Young-diagram inequalities for the SU(3) twisted triangular tube

For each n ∈ ℤ, the sites aₙ, bₙ and cₙ have three states (colours), P swaps two sites, and

H = Σₙ [2 [P(aₙ, bₙ) + P(bₙ, cₙ) + P(aₙ, cₙ)] + P(aₙ, aₙ₊₁) + P(bₙ, bₙ₊₁) + P(cₙ, cₙ₊₁) + P(aₙ, bₙ₊₁) + P(bₙ, cₙ₊₁) + P(cₙ, aₙ₊₁)].

Bound the ground-state energy per cell, e, in exact rationals.

Bounds and percentage ranges are rounded outwards (lower ends down, upper ends up). The gap and percentages come from the printed bounds.

Averaged over n, let x = ⟨P(aₙ, bₙ) + P(aₙ, cₙ) + P(bₙ, cₙ)⟩/3, y = ⟨P(aₙ, aₙ₊₁) + P(bₙ, bₙ₊₁) + P(cₙ, cₙ₊₁)⟩/3 and z = ⟨P(aₙ, bₙ₊₁) + P(bₙ, cₙ₊₁) + P(cₙ, aₙ₊₁)⟩/3, so that e = 6x + 3y + 3z. A block here is two groups of sites, with one coupling inside each and one between them. The sum P(A) of all swaps in a group equals Σ(column − row) over the boxes of its Young diagram, which has at most three rows and is written by row lengths. The swaps across are P(A; B) = P(A ∪ B) − P(A) − P(B), and α⊗β → γ gives the diagrams of A, B and A ∪ B. A block's lowest level, averaged over its images under the lattice's symmetries, is a linear inequality on the means, and a linear program combines these.

Single bonds give x ≥ −1, y ≥ −1 and z ≥ −1, so e ≥ −6 − 3 − 3 = −12. Such blocks of three gain nothing in x, y and z alone.

Blocks of four sites:
- P(a₁, c₁; b₁, a₂) is least for [11]⊗[2] → [211], at −2 + 1 − 1 = −2, tied with [2]⊗[11] → [211] and [2]⊗[2] → [22], so 2x + y + z ≥ −2 (the last optimum had −4).
Then e = 3(2x + y + z) ≥ −6. An optimal point is x = −1/2, y = −1/2, z = −1/2. Such blocks of five or six gain nothing in x, y and z alone.

All two-group blocks of up to six among nine consecutive sites (ordered a₁, b₁, c₁, a₂, …), with 9 unknowns, stay at −6.

From above, take products of antisymmetrized blocks. A swap is −1 inside one, and between blocks its mean is the chance of equal colours. Periods of 1, 2, 3 and 4 cells were searched.
- Single sites, repeated every three cells: give colour 1 to a₁, c₂, b₃, colour 2 to b₁, a₂, c₃ and colour 3 to c₁, b₂, a₃. Then x = 0, y = 0 and z = 0, so e ≤ 0.
- Pairs, repeated every three cells: antisymmetrize a₁c₁ in colours {1, 2}, b₂c₂ in colours {1, 2} and a₃b₃ in colours {1, 2}; give colour 3 to b₁, a₂, c₃. Then x = (6×0 − 3×1)/9 = −1/3, y = (6×0 + 3×1/2)/9 = 1/6 and z = (6×0 + 3×1/2)/9 = 1/6, so e ≤ −1.
- Up to three sites, repeated every cell: antisymmetrize a₁b₁c₁ in a singlet. Then x = −1, y = 1/3 and z = 1/3, so e ≤ −4.

Numerically, weighted clusters of 9 sites certify e ≥ −4.720 (6 s for the best cluster tried), and a matrix-product state of bond dimension 32 certifies e ≤ −4.567 (4 s). The gap between the rational bounds −6 and −4 is 2.00, about 23% of the best upper bound's depth below the infinite-temperature energy of 4. By the numerical bounds, the rational lower bound's own error is 64 to 72% of that gap.

The matrix-product state has x = −0.861, y = 0.099 and z = 0.101 (uncertified).

With coupling J on the y and z bonds, e = 6x + 3Jy + 3Jz. Other blocks then matter too:
- 2P(c₁, b₂, a₃; a₂, c₂) + P(a₂, c₂) is least for [21]⊗[2] → [221], at 2(−2 − 0 − 1) + 1 = −5, tied with [3]⊗[11] → [311], so 5x + 4y + 4z ≥ −5.
- P(a₁, c₁, b₂, a₃, b₃; a₂) is least for [32]⊗[1] → [321], at 0 − 2 = −2, tied with [41]⊗[1] → [411], so x + 2y + 2z ≥ −2.
- P(c₁, a₃; a₂, c₂) is least for [11]⊗[2] → [211], at −2 + 1 − 1 = −2, tied with [2]⊗[11] → [211] and [2]⊗[2] → [22], so y + z ≥ −1.

J | optimal x, y, z | e ≥
0 to 8/5 | −1, 0, 0 | −6
8/5 to 4 | −1/3, −1/3, −1/2 | −2 − (5/2)J
4 to 8 | 0, 0, −1 | −3J